Raising a lower bound with T1 and T2 operators, a few at a time: 5 electrons in 4 orbitals of SH at 1.17 Å

SH, with its nuclei 1.17 Å apart along z. We keep 5 electrons in 4 localized ROHF/cc-pVTZ orbitals of the doublet, and freeze the other 12. Filled in the mean field: 1 = s(S), 2 = σ(S–H). Half filled: 3 = p(S). Empty: 4 = σ*(S–H).

Let a_p and b_p remove an up and a down electron from orbital p, and E_pq = a_p†a_q + b_p†b_q. Then H = Σ h_pq E_pq + ½ Σ (pq|rs) (E_pq E_rs − δ_qr E_ps) is defined by these rounded integrals, with h_pq = h_qp and (pq|rs) = (qp|rs) = (rs|pq). Any others are set to zero. That can drop small repulsion integrals, apart from their mean field, which we add to h. With that and the rounding, this H is only a model of the active space. Energies are in millihartree.
h11 = −2445, h22 = −2661, h33 = −2111, h44 = −1664, h12 = −232, h14 = −105, h24 = −137
(11|11) = 564, (11|22) = 370, (11|33) = 462, (11|44) = 392, (22|22) = 704, (22|33) = 423, (22|44) = 578, (33|33) = 479, (33|44) = 399, (44|44) = 541
(12|12) = 12, (13|13) = 87, (14|14) = 47, (23|23) = 33, (24|24) = 125, (34|34) = 23
(11|14) = −38, (11|24) = 77, (22|12) = 21, (22|14) = 78, (22|24) = −50, (33|12) = 22, (33|14) = 19, (33|24) = 62, (44|12) = 7, (44|14) = 48, (44|24) = −57
(12|14) = 17, (12|24) = 21, (13|23) = 28, (13|34) = 22, (14|24) = −16, (23|34) = 23

E₀ is the lowest energy of this finite-basis H for 5 electrons with total spin 1/2. ⟨H⟩ is linear in the moments γ_pq = ⟨E_pq⟩ and Γ(pq|rs) = ⟨E_pq E_rs⟩ − δ_qr γ_ps, the spin-free one- and two-electron reduced density matrices (RDMs). As H is real, we can take the state to be real, with γ_pq = γ_qp and Γ(pq|rs) = Γ(rs|pq) = Γ(qp|sr). Minimizing ⟨H⟩ over all values of the moments that meet a chosen set of necessary conditions is a semidefinite program, and gives a lower bound (the variational 2-RDM method, or bootstrap).

Our operators are the excitations E_pq, the triplet excitations M_pq = √6 b_p†a_q, the singlet pairs S_pq = b_q a_p + b_p a_q, the triplet pairs T_pq = √6 a_q a_p, the hole pairs S† and T†, and c_p = √2 a_p and c†. The square roots only clear fractions. Averaging a state over all directions of its spin leaves γ and Γ unchanged, so we always do so, for trial states too. Then γ and Γ determine the averages of our operators' products, through ⟨a_p†a_q⟩ = γ_pq/2, ⟨a_p†b_r†b_s a_q⟩ = [2Γ(pq|rs) + Γ(ps|rq)]/6 and ⟨a_p†a_r†a_s a_q⟩ = [Γ(pq|rs) − Γ(ps|rq)]/6, and the same with a and b exchanged.

The N-representability conditions that we impose are:
- Sum rules, two for the number of electrons and one for the total spin: Σ γ_pp = 5, Σ_r Γ(pq|rr) = 4γ_pq and Σ Γ(pq|qp) = −4.
- The square O†O has ⟨O†O⟩ ≥ 0 for every real combination O of the operators in a chosen basis, so that their moment matrix ⟨A†B⟩ is positive semidefinite. It has a block for each type of operator, and the constant 1 counts as type E. Complete blocks give the P (S, T), Q (S†, T†) and G (E, M) conditions.

For a cubic operator O, the three-body terms cancel in the anticommutator {O†, O} = O†O + OO†, which we take as its square. So ⟨{O†, O}⟩ ≥ 0 is one more condition on the same moments (Erdahl). Cubic operators in the basis get blocks of their own, with entries ⟨{A†, B}⟩. The blocks Ec and Ma hold the products E_pq c_r (spin 1/2) and M_pq a_r (spin 3/2), and if complete they give the T2 condition. Sc and Ta hold S_pq c_r (spin 1/2) and T_pq a_r (spin 3/2), and give T1. Not all are independent, as S_pq c_r + S_qr c_p + S_rp c_q = 0. As in the T2′ condition, block Ec can also take linear operators L′ and L″, through ⟨(O + L′)†(O + L′) + (O + L″)(O + L″)†⟩ ≥ 0. We still write this as ⟨{O†, O}⟩, counting L′ and L″ among O's terms and marking them, as in c1′ and c1″.

This H is small enough to diagonalize, so we do that first. To make a trial state, we take the main kets of the exact lowest state, and optimize and round their amplitudes. This trial state, which we don't normalize, gives an upper bound. In its kets, pq creates the singlet pair a_p†b_q† + a_q†b_p†, pp creates a_p†b_p†, and a lone p creates a_p†.
ψ = 500|11 22 3⟩ − 37|11 44 3⟩ + 13|11 34 2⟩ − 13|22 44 3⟩ − 10|12 44 3⟩ − 9|13 22 4⟩ + 6|11 24 3⟩ − 3|14 22 3⟩
Its energy is U ≈ −7961.424, and its correlation energy, counted from its first ket, is 12.4. The orbitals hold 2.00, 1.99, 1.00 and 0.02 electrons, each rounded separately. By the gap we mean U minus the lower bound, and by a gain or loss a rise or fall of the lower bound. We also use E₀ to judge our progress and decide when to stop.

We start with every linear and quadratic operator in the basis. The bound is then −7962.406.

At each step we look for single operators or small groups that would rule out the current minimizer, and shortlist them, mainly by cheap estimates that use ψ. We try each candidate by solving again, and keep the one that raises the bound most per operator. Those that we show or work through are picked afterwards: the winner, and a sample that favours large gains and violations. Choices are made before rounding, and ties or very near ties are broken arbitrarily. Gains, losses and computed bounds follow from the rounded gaps, so a very small gain or loss shows as zero. Moments, matrix entries, weights and other diagnostics are each rounded from unrounded values, so they can disagree in the last digits, or show as zero when small. Numbers are computed in floating point unless they are called proved. Proved bounds are rounded outwards, and the windows between them come from the printed numbers, as do percentages. By the minimizer we mean the optimal moments, taken near their analytic centre if they aren't unique.

The dual solution is a certificate: it writes ⟨H⟩ as the bound plus nonnegative terms, such as weighted squares. A term's slack is its value in ψ, so the slacks add up to the gap and show where the bound, or ψ, falls short. In a tight certificate, an operator's square can therefore have a large weight only if the operator nearly annihilates ψ. A certificate's split into squares isn't unique, so squares that we quote in different places can come from different splits. In tables, O combines the new operators, and perhaps some already in the basis, so that its square has a negative average at the minimizer.

Step 1. The gap is 0.982. We try 22 candidates, and show 9.
Slack in each block or other part of the certificate, leaving out any that rounds to zero: E 0.08, M 0.41, S† 0.15, T† 0.34.
Terms with most slack, taking at most one from each block: the square of M44 + 0.94 M24 + 0.5 M12 − 0.46 M22 + … with weight 47 has 0.26; the square of T13† + 0.36 T23† + … with weight 144 has 0.18.
The off-diagonal moments that lower the minimizer's energy most, relative to ψ, are Γ(14|14) = −0.068 (−0.052 in ψ; coefficient 47 in ⟨H⟩, counting every term with this moment), Γ(11|24) = −0.007 (−0.004 in ψ; coefficient 154 in ⟨H⟩) and Γ(23|34) = −0.052 (−0.040 in ψ; coefficient 46 in ⟨H⟩).
add | O | ⟨{O†, O}⟩ | in ψ | gain
E23c4, E43c4, E44c3 | E43c4 + 0.4 E44c3 + 0.04 E23c4 | −0.0075 | 0.0035 | 0.021
E31c2, E32c2, E34c2 | E34c2 + 0.06 E32c2 + 0.03 E31c2 | −0.0068 | 0.0039 | 0.017
E31c2, E34c2, E34c4 | E34c2 − 0.06 E34c4 + 0.04 E31c2 | −0.0069 | 0.0042 | 0.018
E34c2 | E34c2 | −0.0013 | 0.0064 | 0.002
M33a4, M41a4 | M41a4 − 0.02 M33a4 | −0.0019 | 0.0040 | 0.065
M33a4, M41a4, M42a4 | M42a4 + 0.8 M41a4 − 0.05 M33a4 | −0.0088 | 0.0049 | 0.311
S13c2, S34c2, S44c3 | S34c2 + 0.04 S13c2 + 0.03 S44c3 | −0.0069 | 0.0042 | 0.018
S34c2 | S34c2 | −0.0013 | 0.0064 | 0.003
S34c2, S44c3 | S34c2 + 0.03 S44c3 | −0.0044 | 0.0050 | 0.011
We keep M33a4, M41a4 and M42a4.

Step 2. The gap is 0.671. We try 23 candidates, and show 7.
Slack by part: E 0.09, M 0.08, S 0.02, S† 0.07, T† 0.09, Ma 0.32.
Terms with most slack: the square of M42a4 + 0.83 M41a4 − 0.05 M33a4 with weight 61 has 0.32; the square of T13† + 0.36 T23† + … with weight 70 has 0.08; the square of S13† + 0.42 S23† + 0.06 S34† with weight 135 has 0.07.
Gains from some candidates: E31c2, E32c2, E34c2 and E34c4 → 0.024; E34c2 → 0.006; E34c2 and E34c4 → 0.012; E43c3 → 0.001; M12a4 → 0.017; S11c2, S22c1, S44c1 and S44c2 → 0.097; S34c2 → 0.004.
A larger group can help where its members can't. So when progress is slow, we may also add many of a block's operators at once, and repeatedly drop those that the certificate needs least. Of the groups along the way that are small enough for one step (never over 14) and keep over 15% of the gain that the pruning starts with, we take the one that gains most per operator. Blocks that are hardly violated or lack fewer than four operators are left out. A dash means that the operators added gain too little to be worth pruning, or that pruning left no such group. In block Ec the pruning starts from only 64 of the missing operators.
block | lowest eigenvalue if complete | missing operators | gain from all | group left by pruning | its gain | per operator
Ec | −0.011 | 72 | 0.664 | – | – | –
Ma | −0.0065 | 21 | 0.154 | M11a3, M12a3, M13a4, M21a3, M41a3 | 0.103 | 0.021
Sc | −0.017 | 24 | 0.443 | S11c2, S11c4, S14c2, S22c1, S22c4, S24c1, S44c1, S44c2 | 0.254 | 0.032
We keep S11c2, S11c4, S14c2, S22c1, S22c4, S24c1, S44c1 and S44c2.

Step 3. The gap is 0.417. We try 23 candidates, and show 7.
Terms with most slack: the square of M42a4 + 0.68 M41a4 − 0.05 M33a4 with weight 58 has 0.24; the square of M24 + 0.73 M14 − 0.12 M12 + 0.1 M11 + … with weight 179 has 0.05.
(a) The minimizer has Γ(34|34) = −0.0009 (0.0000 in ψ; coefficient 23 in ⟨H⟩). For A = S44c2, B = S33c2, C = S11c2 and D = S22c1,
⟨{A†, A}⟩ = 8 − 4γ22 − 8γ44 + 4Γ(22|44) + 4Γ(44|44) = 0.0105
⟨{A†, B}⟩ = 4Γ(34|34) = −0.0036, ⟨{B†, B}⟩ = 8 − 4γ22 − 8γ33 + 4Γ(22|33) + 4Γ(33|33) = 0.0035
⟨{A†, C}⟩ = 4Γ(14|14) = −0.225, ⟨{B†, C}⟩ = 4Γ(13|13) = −0.001, ⟨{C†, C}⟩ = 8 − 8γ11 − 4γ22 + 4Γ(11|11) + 4Γ(11|22) = 7.94
⟨{A†, D}⟩ = −4Γ(14|24) = −0.155, ⟨{B†, D}⟩ = −4Γ(13|23) = 0.000, ⟨{C†, D}⟩ = 4γ12 − 4Γ(11|12) − 4Γ(12|22) = 0.00, ⟨{D†, D}⟩ = 8 − 4γ11 − 8γ22 + 4Γ(11|22) + 4Γ(22|22) = 7.94
So O = A + 0.7B + 0.03C + 0.02D has ⟨{O†, O}⟩ = −0.0022, against 0.00013 in ψ.
Adding S33c2 gains 0.018.
(b) For A = M22a3,
⟨{A†, A}⟩ = 3γ22 − 3Γ(22|22) − Γ(22|33) − 2Γ(23|32) = −0.0031
So O = A has ⟨{O†, O}⟩ = −0.0031, against 0.0035 in ψ.
Adding M22a3 gains 0.004.
(c) The minimizer has Γ(34|43) = −0.012 (−0.006 in ψ; coefficient 23 in ⟨H⟩). For A = S34c2,
⟨{A†, A}⟩ = 4 − 2γ22 − 2γ33 − 2γ44 + Γ(22|33) + Γ(22|44) + 2Γ(33|44) + 2Γ(34|43) = −0.0049
So O = A has ⟨{O†, O}⟩ = −0.0049, against 0.0064 in ψ.
Adding S34c2 gains 0.006.
Gains from other candidates: E23c4, E43c4 and E44c3 → 0.018; S24c3 and S34c2 → 0.009; S33c1 → 0.016; S34c2 and S44c3 → 0.012.
We keep S33c2, which takes three electrons from σ(S–H) and p(S).

Step 4. The gap is 0.399. We try 35 candidates, and show 7.
Gains from some candidates: E23c4, E43c4 and E44c3 → 0.018; E42c3, E43c4 and E44c3 → 0.013; M12a3, M21a3 and M22a3 → 0.011; S13c2, S22c3, S24c3, S34c1 and S34c2 → 0.056; S24c3 and S34c2 → 0.009; S34c2 → 0.006; S34c2 and S44c3 → 0.012.
We again add many operators at once and prune them. In block Ec the pruning starts from only 64 of the missing operators.
block | lowest eigenvalue if complete | missing operators | gain from all | group left by pruning | its gain | per operator
Ec | −0.012 | 72 | 0.392 | E11c2, E14c1, E22c1, E24c4, E34c3, E41c4, E42c4, E44c1, E44c2, c1′, c2′ | 0.264 | 0.024
Ma | −0.0082 | 21 | 0.107 | M11a3, M12a3, M13a4, M21a3, M41a3 | 0.057 | 0.011
Sc | −0.020 | 15 | 0.171 | S13c2, S13c4, S22c3, S23c4, S34c1, S34c2, S44c3 | 0.149 | 0.021
We keep E11c2, E14c1, E22c1, E24c4, E34c3, E41c4, E42c4, E44c1, E44c2, c1′ and c2′.

Step 5. The gap is 0.135. We try 41 candidates, and show 8.
Terms with most slack: the square of E42c4 + 0.9 E44c2 − 0.87 c2′ + 0.68 E41c4 + … with weight 135 has 0.063; the square of S13† + 0.45 S23† + 0.05 S34† with weight 64 has 0.025.
For A = M22a3 and B = M11a3,
⟨{A†, A}⟩ = 3γ22 − 3Γ(22|22) − Γ(22|33) − 2Γ(23|32) = −0.0029
⟨{A†, B}⟩ = −Γ(11|22) − 2Γ(12|21) = −0.0024, ⟨{B†, B}⟩ = 3γ11 − 3Γ(11|11) − Γ(11|33) − 2Γ(13|31) = −0.001
So O = A + 0.7B has ⟨{O†, O}⟩ = −0.0068, against 0.0015 in ψ.
Adding M11a3 and M22a3 gains 0.010, and separately they gain 0.002 and 0.002.
Other candidates:
add | O | ⟨{O†, O}⟩ | in ψ | gain
E11c1 | c1′ − 0.76 E11c1 − 0.15 E44c2 − 0.12 E22c1 − 0.1 E44c1 + 0.02 E34c3 | −0.00022 | 0.00053 | 0.021
E11c1, c1″, c2″ | E11c1 − c1′ + 0.9 c1″ + 0.6 c2″ − 0.05 E34c3 + 0.02 E14c1 | −0.00056 | 0.0016 | 0.038
E23c4, E43c4, E44c3 | E43c4 + 0.4 E44c3 + 0.04 E23c4 | −0.0082 | 0.0035 | 0.008
E34c2 | E34c2 | −0.0045 | 0.0064 | 0.003
M12a3, M21a3, M22a3 | M22a3 − 0.5 M21a3 − 0.4 M12a3 | −0.010 | 0.0012 | 0.007
S33c4 | S14c2 − 0.7 S22c4 − 0.6 S24c1 + 0.4 S33c4 + 0.3 S11c4 − 0.006 S11c2 | −0.00037 | 0.000089 | 0.006
S34c2 | S34c2 | −0.0046 | 0.0064 | 0.003
We keep E11c1, which takes two electrons from s(S) and puts one into s(S). The new certificate has E11c1 in the square of E42c4 + 0.96 E44c2 − 0.92 c2′ + 0.27 E11c1 + …, with weight 118.

Step 6. The gap is 0.114. We try 33 candidates, and show 5.
Slack by part: E 0.004, M 0.018, S† 0.025, Ec 0.060, Sc 0.007.
For A = M22a3,
⟨{A†, A}⟩ = 3γ22 − 3Γ(22|22) − Γ(22|33) − 2Γ(23|32) = −0.0021
So O = A has ⟨{O†, O}⟩ = −0.0021, against 0.0035 in ψ.
Adding M22a3 gains 0.000.
Other candidates:
add | O | ⟨{O†, O}⟩ | in ψ | gain
E12c1, c1″, c2″ | c2″ + 0.76 c1″ − 0.06 E24c4 − 0.04 E34c3 + 0.02 E14c1 + 0.005 E12c1 | −0.000080 | 0.000038 | 0.032
E22c2 | (no short one found with round coefficients and a sizeable violation) | – | – | 0.025
M12a3, M21a3, M22a3 | M22a3 − 0.5 M21a3 − 0.4 M12a3 | −0.0089 | 0.0012 | 0.004
S34c2 | S34c2 | −0.0018 | 0.0064 | 0.000
We keep E22c2, which takes two electrons from σ(S–H) and puts one into σ(S–H). The new certificate has E22c2 in the square of c2′ + 0.84 c1′ − 0.7 E44c2 − 0.29 E22c2 + …, with weight 170.

Step 7. The gap is 0.089. We try 30 candidates, and show 4.
Terms with most slack: the square of c2′ + 0.84 c1′ − 0.7 E44c2 − 0.63 E42c4 + … with weight 170 has 0.033; the square of S13† + 0.44 S23† + 0.05 S34† with weight 65 has 0.024.
The minimizer has Γ(13|32) = −0.0031 (−0.0009 in ψ; coefficient 56 in ⟨H⟩). For A = M22a3, B = M12a3 and C = M21a3,
⟨{A†, A}⟩ = 3γ22 − 3Γ(22|22) − Γ(22|33) − 2Γ(23|32) = −0.003
⟨{A†, B}⟩ = 3γ12 − 3Γ(12|22) − 2Γ(12|33) − Γ(13|32) = 0.005, ⟨{B†, B}⟩ = 3γ11 − 2Γ(11|22) − 2Γ(11|33) − Γ(12|21) − Γ(13|31) + Γ(22|33) − Γ(23|32) = 0.015
⟨{A†, C}⟩ = −3Γ(12|22) + Γ(12|33) − Γ(13|32) = 0.005, ⟨{B†, C}⟩ = −3Γ(12|12) = −0.012, ⟨{C†, C}⟩ = 3γ22 − 2Γ(11|22) + Γ(11|33) − Γ(12|21) − Γ(13|31) − 2Γ(22|33) − Γ(23|32) = 0.014
So O = A − 0.5B − 0.5C has ⟨{O†, O}⟩ = −0.012, against 0.0011 in ψ.
Adding M12a3, M21a3 and M22a3 gains 0.008, and separately they gain 0.000, 0.000 and 0.002.
Other candidates:
add | O | ⟨{O†, O}⟩ | in ψ | gain
E21c2 | (no short one found with round coefficients and a sizeable violation) | – | – | 0.009
M22a3 | M22a3 | −0.0034 | 0.0035 | 0.002
S34c2 | S34c2 | −0.0037 | 0.0064 | 0.002
We keep E21c2, which takes two electrons from s(S) and σ(S–H) and puts one into σ(S–H).

Step 8. The gap is 0.080. We try 29 candidates, and show 3.
The minimizer has Γ(34|43) = −0.010 (−0.006 in ψ; coefficient 23 in ⟨H⟩). For A = S34c2,
⟨{A†, A}⟩ = 4 − 2γ22 − 2γ33 − 2γ44 + Γ(22|33) + Γ(22|44) + 2Γ(33|44) + 2Γ(34|43) = −0.0021
So O = A has ⟨{O†, O}⟩ = −0.0021, against 0.0064 in ψ.
Adding S34c2 gains 0.001.
Other candidates:
add | O | ⟨{O†, O}⟩ | in ψ | gain
E33c2 | (no short one found with round coefficients and a sizeable violation) | – | – | 0.008
M12a3, M21a3, M22a3 | M22a3 − 0.5 M12a3 − 0.5 M21a3 | −0.0094 | 0.0011 | 0.005
We keep E33c2, which takes two electrons from σ(S–H) and p(S) and puts one into p(S).

Step 9. The gap is 0.072. We try 25 candidates, and show 4.
The minimizer has Γ(13|32) = −0.0031 (−0.0009 in ψ; coefficient 56 in ⟨H⟩). For A = M22a3, B = M12a3 and C = M21a3,
⟨{A†, A}⟩ = 3γ22 − 3Γ(22|22) − Γ(22|33) − 2Γ(23|32) = −0.004
⟨{A†, B}⟩ = 3γ12 − 3Γ(12|22) − 2Γ(12|33) − Γ(13|32) = 0.005, ⟨{B†, B}⟩ = 3γ11 − 2Γ(11|22) − 2Γ(11|33) − Γ(12|21) − Γ(13|31) + Γ(22|33) − Γ(23|32) = 0.014
⟨{A†, C}⟩ = −3Γ(12|22) + Γ(12|33) − Γ(13|32) = 0.005, ⟨{B†, C}⟩ = −3Γ(12|12) = −0.012, ⟨{C†, C}⟩ = 3γ22 − 2Γ(11|22) + Γ(11|33) − Γ(12|21) − Γ(13|31) − 2Γ(22|33) − Γ(23|32) = 0.014
So O = A − 0.5B − 0.5C has ⟨{O†, O}⟩ = −0.013, against 0.0011 in ψ.
Adding M12a3, M21a3 and M22a3 gains 0.006, and separately they gain 0.000, 0.000 and 0.002.
Other candidates:
add | O | ⟨{O†, O}⟩ | in ψ | gain
E14c4 | (no short one found with round coefficients and a sizeable violation) | – | – | 0.004
M22a3 | M22a3 | −0.0038 | 0.0035 | 0.002
S34c2 | S34c2 | −0.0040 | 0.0064 | 0.001
We keep E14c4, which takes two electrons from σ*(S–H) and puts one into s(S).

With 28 operators added, the bound is −7961.492 and the gap is 0.068. We stop here, because little is left to gain in this way.

Gains from completing one block: Ec → 0.061; Ma → 0.009; Sc → 0.007; Ta → 0.000.
Completing every cubic block would leave a gap of 0.007.

To see which of the first 8 choices still matter, we take each out of the final basis in turn:
operators | gain when added | loss if removed now
M33a4, M41a4, M42a4 | 0.311 | 0.000
S11c2, S11c4, S14c2, S22c1, S22c4, S24c1, S44c1, S44c2 | 0.254 | 0.041
S33c2 | 0.018 | 0.005
E11c2, E14c1, E22c1, E24c4, E34c3, E41c4, E42c4, E44c1, E44c2, c1′, c2′ | 0.264 | 0.331
E11c1 | 0.021 | 0.012
E22c2 | 0.025 | 0.021
E21c2 | 0.009 | 0.012
E33c2 | 0.008 | 0.011

A cheaper search takes the candidate with the highest score per operator at each step, without trying the others. Let −v be the lowest eigenvalue that the candidate's block would have at the minimizer, and s the average in ψ of that eigenvector's square. To offset the factors √6, we divide the violations in blocks Ma and Ta by 1.5 before comparing them. From the same start, each score picks up to 23 operators, and stops sooner if it finds no candidate that fits. These are its picks, and the gap after each:
By the violation v: E31c2, E32c2, E34c2 and E34c4 → 0.956; E32c4 → 0.662; E31c4 → 0.522; S11c4 and S22c4 → 0.494; S12c4 → 0.473; S11c2, S22c1, S44c1 and S44c2 → 0.362; S33c1 → 0.345; S14c2 → 0.333; E34c1 → 0.304; M43a4 → 0.295; M41a3 → 0.280; M23a4 → 0.252; M13a4 → 0.232; M42a3 → 0.212; E31c1 → 0.201; E32c1 → 0.188.
By the relative violation v/(v + s): M33a4 and M42a4 → 0.855; S33c1 and S33c2 → 0.855; S33c4 → 0.855; S44c2 → 0.855; S44c1 → 0.855; S11c2 → 0.852; S22c1 → 0.630; M22a3 → 0.627; S24c1 → 0.614; M12a3 and M21a3 → 0.608; M11a3 → 0.604; M41a3 → 0.594; M13a4 → 0.576; M43a4 → 0.563; S12c4 → 0.500; M23a4 → 0.488; M42a3 → 0.477; S22c4 → 0.444; S11c4 → 0.351; M41a4 → 0.307.
By their product v²/(v + s): E31c2, E32c2, E34c2 and E34c4 → 0.956; E32c4 → 0.662; E31c4 → 0.522; S11c2, S22c1, S44c1 and S44c2 → 0.493; S33c1 → 0.477; S11c4, S14c2 and S22c4 → 0.347; M13a4, M23a4, M41a3 and M43a4 → 0.299; E34c1 → 0.238; M42a3 → 0.219; S24c1 → 0.212; E31c1 → 0.201; E32c1 → 0.188.
The search above, which also added many operators at once and pruned them, left 0.135 after 23 operators.

The sum-of-squares certificate for the conditions that we chose, rounded to rational numbers and verified in exact arithmetic, proves E₀ ≥ −7961.493. These are some of its main squares:
weight | operator | slack
92 | M24 + 0.13 M44 − 0.08 M12 − 0.07 M42 + … | 0.013
91 | E24 − 0.76 E14 − 0.17 E44 + 0.43 + … | 0.004
186 | c2′ − 0.62 E44c2 + 0.59 c1′ − 0.51 E42c4 + … | 0.014
117 | c1′ − 0.49 E44c1 − 0.35 E22c1 − 0.3 E42c4 + … | 0.004
42 | S14c2 − 0.77 S24c1 − 0.68 S22c4 + 0.27 S11c4 + … | 0.001
13 | S44c2 + 0.78 S44c1 + 0.3 S22c4 + 0.15 S33c2 + … | 0.003
To see why M24 and M42 go together, note that M24|11 44 3⟩ = −M42|11 22 3⟩. These kets have amplitudes −37 and 500 in ψ, so they cancel in M24 − 0.074 M42. Its square averages to 0.0044 in ψ, against 0.037 for M24 alone.
Since S14c2 takes an electron from the nearly empty σ*(S–H), and its adjoint puts an electron into the nearly full s(S), both nearly annihilate ψ, and its square averages to only 0.0019 there.
Since S44c2 takes an electron from the nearly empty σ*(S–H), and its adjoint puts an electron into the nearly full σ(S–H), both nearly annihilate ψ, and its square averages to only 0.0085 there.

With the trial state, we have proved −7961.493 ≤ E₀ ≤ −7961.424, a window of 0.069, or 0.56% of ψ's correlation energy. Our earlier diagonalization gave E₀ ≈ −7961.432, so the lower bound is off by 0.061 and the upper by 0.008.